The anatomy of a DQG certificate for quintet TaCl at 3.3 Å, (10e, 9o)

The bond is stretched from 2.31 to 3.3 Å. H is the Coulomb Hamiltonian of 10 electrons in the 9 natural orbitals of a ⁵B₁ CASSCF/def2-SVP (core potential on Ta) solution, with 10 inner orbitals (6 a₁, 2 b₁, 2 b₂) kept full. This finite model is defined by its integrals in double precision, and its lower bounds say nothing about the continuum.

Orbitals (C2v labels; main atomic weights; outer means beyond the valence shells):
1 (b₂), 2 (b₁): Cl 3pπ
3 (a₁): σ on Cl; Cl 3p 81%, Cl 3s 11%
4 (a₁): on Ta; Ta 6s 73%, Ta 5d 16%
5 (b₂): Ta 5dπ
6 (a₁): on Ta; Ta 5d 84%, Ta 6s 15%
7 (a₂): Ta 5dδ
8 (a₁): outer Cl d
9 (b₁): outer Cl dπ

The determinant Φ with occupations |222111100⟩ and unpaired spins up lies at −515.6580 hartree. E is H's lowest quintet eigenvalue, in millihartree (mEh) from there, and −E will be called the correlation energy. Which spin and symmetry blocks of the D, Q and G conditions carry the lower bound, and which squares hold its slack?

Energy bounds are rounded outwards (lower ones down, upper ones up). The gaps and percentages that follow come from the printed numbers, except the channels' shares in Φ and Ψ, which are rounded to add up to 100%.

⟨H⟩ is linear in the one- and two-electron density matrices (the moments), so its minimum under conditions that every state obeys is a lower bound, here certified in interval arithmetic. The minimizing moments are called the optimum. With annihilators a, occupations n = a†a and their total N, ⟨B†B⟩ ≥ 0 for any linear combination B of monomials aa (D), a†a† (Q) or a†a (G). For aaa (T1) or a†aa (T2), the three-electron terms cancel in ⟨B†B + BB†⟩ ≥ 0. T2′ is ⟨B†B + CC†⟩ ≥ 0, where C is of type a†aa and B adds single annihilators to it. The moments are averaged over the quintet (Φ's and Ψ's below, too), and obey the sum rules ⟨S²⟩ = 6 and ⟨X(N − 10)⟩ = 0 for X = 1 or a†a. So the 10 electrons form 12 singlet and 33 triplet pairs, and the 8 holes 7 and 21. The singlet operators are P(p,q) = (a_p↑a_q↓ + a_q↑a_p↓)/√2, P(p,p) = a_p↑a_p↓ and C(p,q) = (a†_p↑a_q↑ + a†_p↓a_q↓)/√2, and the triplets are represented by R(p,q) = a_p↑a_q↑ and M(p,q) = a†_p↑a_q↓. Each condition thus splits into a singlet and a triplet channel, which are matrices with a row for each operator.

Full CI (670 ⁵B₁ functions) gives a state Ψ with the leading weights |222111100⟩ 0.989, |211111111⟩ 0.0042, |220111120⟩ 0.0026, |202111102⟩ 0.0015, |220111102⟩ 0.0012, |202111120⟩ 0.00066 and occupations 2.000, 1.991, 1.987, 1.000, 1.000, 1.000, 1.000, 0.012, 0.010. Ψ proves E ≤ −24.5031 and is numerically exact, so a lower bound's gap to that is its own slack. DQG gives E ≥ −27.90 in 0.4 s, a gap of 3.3969 mEh, or 14% of the correlation energy.

The multipliers found write H − L = Σ w B†B, with L the bound and w ≥ 0 in mEh, up to the sum rules and the spin average. So in Φ the squares add up to −L = 27.9 mEh. These are the largest, with the leading terms of each normalized B (all such details are uncertified).
block | terms of B that annihilate Φ | its other terms | w | ⟨B†B⟩ in Φ | product
G singlet A₁ | 0.46 C(3,8) + 0.35 C(2,9) − 0.28 C(9,9) + … | 0.32 C(7,7) + 0.32 C(5,5) + 0.31 C(6,6) − 0.23 C(3,3) + 0.22 C(4,4) + … | 1413 | 0.0056 | 7.91
G singlet A₁ | 0.59 C(3,8) + 0.54 C(2,9) + 0.22 C(9,9) + … | −0.25 C(7,7) − 0.24 C(5,5) − 0.23 C(6,6) + 0.17 C(2,2) + 0.14 C(1,1) + … | 708 | 0.0091 | 6.44
G singlet B₁ | 0.78 C(3,9) − 0.61 C(2,8) − 0.12 C(4,9) + … | 0.06 C(9,3) − 0.05 C(8,2) − 0.02 C(9,4) | 706 | 0.0062 | 4.38
D singlet A₁ | 0.77 P(9,9) + 0.63 P(8,8) + … | 0.07 P(3,3) + 0.06 P(2,2) + 0.02 P(1,1) − 0.02 P(3,4) | 434 | 0.0091 | 3.95
That is 81% of the sum.

In Ψ they add up to the gap, and the bound would be exact if every B annihilated Ψ. These are the largest there.
block | terms of B that annihilate Φ | its other terms | w | ⟨B†B⟩ in Ψ | product
G triplet A₁ | 0.63 M(9,9) + 0.56 M(8,8) + 0.40 M(3,3) + … | 0.01 M(4,4) + … | 618 | 0.00056 | 0.346
D triplet A₁ | 0.77 R(3,8) − 0.63 R(2,9) − 0.13 R(4,8) | none above 0.01 | 825 | 0.00042 | 0.347
D triplet B₁ | 0.78 R(3,9) + 0.62 R(2,8) − 0.12 R(4,9) + … | none above 0.01 | 837 | 0.00039 | 0.326
G singlet A₁ | 0.46 C(3,8) + 0.35 C(2,9) − 0.28 C(9,9) + … | 0.32 C(7,7) + 0.32 C(5,5) + 0.31 C(6,6) − 0.23 C(3,3) + 0.22 C(4,4) + … | 1413 | 0.00020 | 0.283
That is 38% of the sum.

Each channel's share of those two sums, over all its squares before rounding, and the bound without it:
channel | rows | in Φ | in Ψ | E ≥ without it | factor on the gap
D singlet | 45 | 14% | 15% | −31.10 | ×1.94
D triplet | 36 | < 1% | 20% | −30.39 | ×1.73
Q singlet | 45 | 10% | 8% | −41.10 | ×4.89
Q triplet | 36 | < 1% | 4% | −28.24 | ×1.10
G singlet | 81 | 68% | 29% | −1425 | ×412
G triplet | 81 | 8% | 24% | −32.60 | ×2.38

Without the G singlet, the optimum violates G, for example on orbitals 5 [Ta 5dπ] and 9 [outer Cl dπ]. For B = a†₅↑a₉↑, B†B = (1−n₅↑)n₉↑ = n₉↑ − n₅↑n₉↑ has the mean 0.003 in Ψ, but −0.157 in that optimum.

Without the Q singlet, the optimum violates Q, for example on orbital 4 [on Ta]. For B = a†₄↑a†₄↓, B†B = (1−n₄↑)(1−n₄↓) = 1 − n₄↑ − n₄↓ + n₄↑n₄↓ has the rounded mean 0.000 in Ψ, but −0.047 in that optimum.

Without the G triplet, the optimum violates G, for example on orbital 8 [outer Cl d]. For B = a†₈↑a₈↓, B†B = (1−n₈↑)n₈↓ = n₈↓ − n₈↑n₈↓ has the mean 0.002 in Ψ, but −0.007 in that optimum.

Without the D singlet, the optimum violates D, for example on orbitals 5 [Ta 5dπ] and 8 [outer Cl d]. Take B₁ = a₈↓a₈↑ and B₂ = a₅↓a₅↑.
rounded mean of | Ψ | optimum
B₁†B₁ = n₈↑n₈↓ | 0.003 | 0.005
B₂†B₂ = n₅↑n₅↓ | 0.000 | 0.001
B₁†B₂ = a†₈↑a†₈↓a₅↓a₅↑ | 0.000 | −0.021
In the last column the cross term's size exceeds the Cauchy–Schwarz limit √(0.005×0.001) = 0.002. For B = B₁ + B₂, ⟨B†B⟩ = 0.005 + 0.001 − 2×0.021 = −0.036, against 0.003 in Ψ.

Without the D triplet, the optimum violates D, for example on orbitals 2 [Cl 3pπ], 3 [σ on Cl], 8 [outer Cl d] and 9 [outer Cl dπ]. Take B₁ = a₈↑a₂↑ and B₂ = a₉↑a₃↑.
rounded mean of | Ψ | optimum
B₁†B₁ = n₂↑n₈↑ | 0.0037 | 0.0021
B₂†B₂ = n₃↑n₉↑ | 0.0024 | 0.0008
B₁†B₂ = a†₂↑a†₈↑a₉↑a₃↑ | −0.0025 | −0.0042
In the last column the cross term's size exceeds the Cauchy–Schwarz limit √(0.0021×0.0008) = 0.0013. For B = B₁ + B₂, ⟨B†B⟩ = 0.0021 + 0.0008 − 2×0.0042 = −0.0055, against 0.0011 in Ψ.

Dropping a single symmetry block of G gives these lower bounds, and factors on the gap.
symmetry | rows | singlet | triplet
A₁ | 25 | −1390 (×402) | −31.90 (×2.18)
A₂ | 16 | −27.99 (×1.03) | −27.90 (×1.00)
B₁ | 20 | −36.79 (×3.62) | −28.31 (×1.12)
B₂ | 20 | −28.09 (×1.06) | −27.91 (×1.00)

Adding three-index channels to DQG, one at a time:
added | rows | E ≥ | gap closed | seconds
T1 doublet | 240 | −25.809 | 62% | 0.8
T1 quartet | 84 | −27.41 | 14% | 0.5
T2′ doublet | 738 | −24.5374 | 99% | 6.2
T2′ quartet | 324 | −25.805 | 62% | 1.1
all four | 1386 | −24.5357 | 99.0% | 7.0